Three proposed lower bounds for masses 3, 1 and 4 and charges −1, −1/2 and 5

In the 3D continuum (ħ = 1), three particles with masses 3, 1 and 4 and charges −1, −1/2 and 5 have
H = p₁²/6 + p₂²/2 + p₃²/8 + 1/(2r₁₂) − 5/r₁₃ − 5/(2r₂₃).
E is the bottom of the spectrum at zero total momentum.
Test these claims.
(a) p₃² = (p₁ + p₂)² ≤ 2p₁² + 2p₂² decouples the particles, with masses 1.2 and 2/3. Dropping the repulsion, E ≥ −1.2·5²/2 − (2/3)·(5/2)²/2.
(b) Give each attracted particle half of p₃²/8, for reduced masses 24/11 and 8/9, and drop the repulsion: E ≥ −(24/11)·5²/2 − (8/9)·(5/2)²/2.
(c) Particle 1 has at least −150/7, and screens particle 2's attraction from 5/2 to 2, so E ≥ −150/7 − 0.8·2²/2.

Final and intermediate bounds are rounded outwards (lower ones down, upper ones up) unless marked otherwise, with their coefficients rounded in the safe direction and the masses around a fixed centre up. Gaps come from the printed bounds.

1. A trial state. Any state's mean energy bounds E from above. Put r₁₂ = x + y, r₁₃ = x + z, r₂₃ = y + z, with volume r₁₂r₁₃r₂₃ dx dy dz. For the weight exp(−αx − βy − γz), let Π = αβγ. In units of 1/Π³, the overlap (the integral of 1) is 2(α + β + γ)(αβ + αγ + βγ) − 4Π, and the integral of 1/r₁₂ is 2α²β² + (α + β + γ)Π. By parts, ψ = e^(−F) has ⟨p²⟩ = ⟨∇²F⟩/2. Take ψ = exp(−r₁₂/2 − 7r₁₃ − r₂₃).
ψ² has (α, β, γ) = (15, 3, 16), Π = 720 and overlap 2·34·333 − 4·720 = 19764. 1/r₁₂ gives 2·45² + 24480 = 28530, 1/r₁₃ gives 2·240² + 24480 = 139680 and 1/r₂₃ gives 2·48² + 24480 = 29088.
Then p₁² gives (1/2)·28530 + 7·139680 = 992025, p₂² gives (1/2)·28530 + 29088 = 43353 and p₃² gives 7·139680 + 29088 = 1006848. The kinetic energy is (1/6)·992025 + (1/2)·43353 + (1/8)·1006848 = 312870 and the net attraction is −(1/2)·28530 + 5·139680 + (5/2)·29088 = 756855.
Multiplying the exponents by λ gives ⟨H⟩ ≤ 15.8303λ² − 38.2946λ. At λ ≈ 1.210, E ≤ −38.2946²/(4·15.8303) ≤ −23.159.

2. A bound that holds. Since p₃² = (p₁ + p₂)² = 5p₁²/8 − 5p₂²/3 + (8/3)((3/8)p₁ + p₂)², the kinetic energy is at least that of masses 2.05 and 12/7 around a fixed centre. Without 1/(2r₁₂) the ground state is exp(−41r₁₃/4 − 30r₂₃/7), at −205/8 − 75/14 = −1735/56, and the next level is 225/56 higher. The bare ground state has ⟨r₁₂⟩ = 3/(41/2) + 3/(60/7) − (3·(41/4)² + 7·(41/4)·(30/7) + 3·(30/7)²)/(2·(407/28)³) ≤ 0.3860, so by Cauchy–Schwarz 1/(2r₁₂) is at least (1/2)/0.3860 times its projector. That lifts this one state and leaves the next level where it is.
E ≥ −1735/56 + min((1/2)/0.3860, 225/56) ≥ −29.687.

3. The claims.
(a) comes to −17.084 (rounded down), and is false: the trial state lies at least 6.075 below it. That raises the kinetic energy, where a lower bound has to lower it.
(b) comes to −30.051 (rounded down), and is sound. The two atoms don't commute, but a sum of operators is at least the sum of their minima.
(c) comes to −23.029 (rounded down), and is false: the trial state lies at least 0.13 below it. By Newton's theorem 1/(2r₂₃) is the most that a spherical cloud can repel, so this is an upper bound.

Result: −29.687 ≤ E ≤ −23.159. Relative to the trial state's total binding, 23.159, the gaps are 28.2% (Bazley) and 29.8% (claim (b)).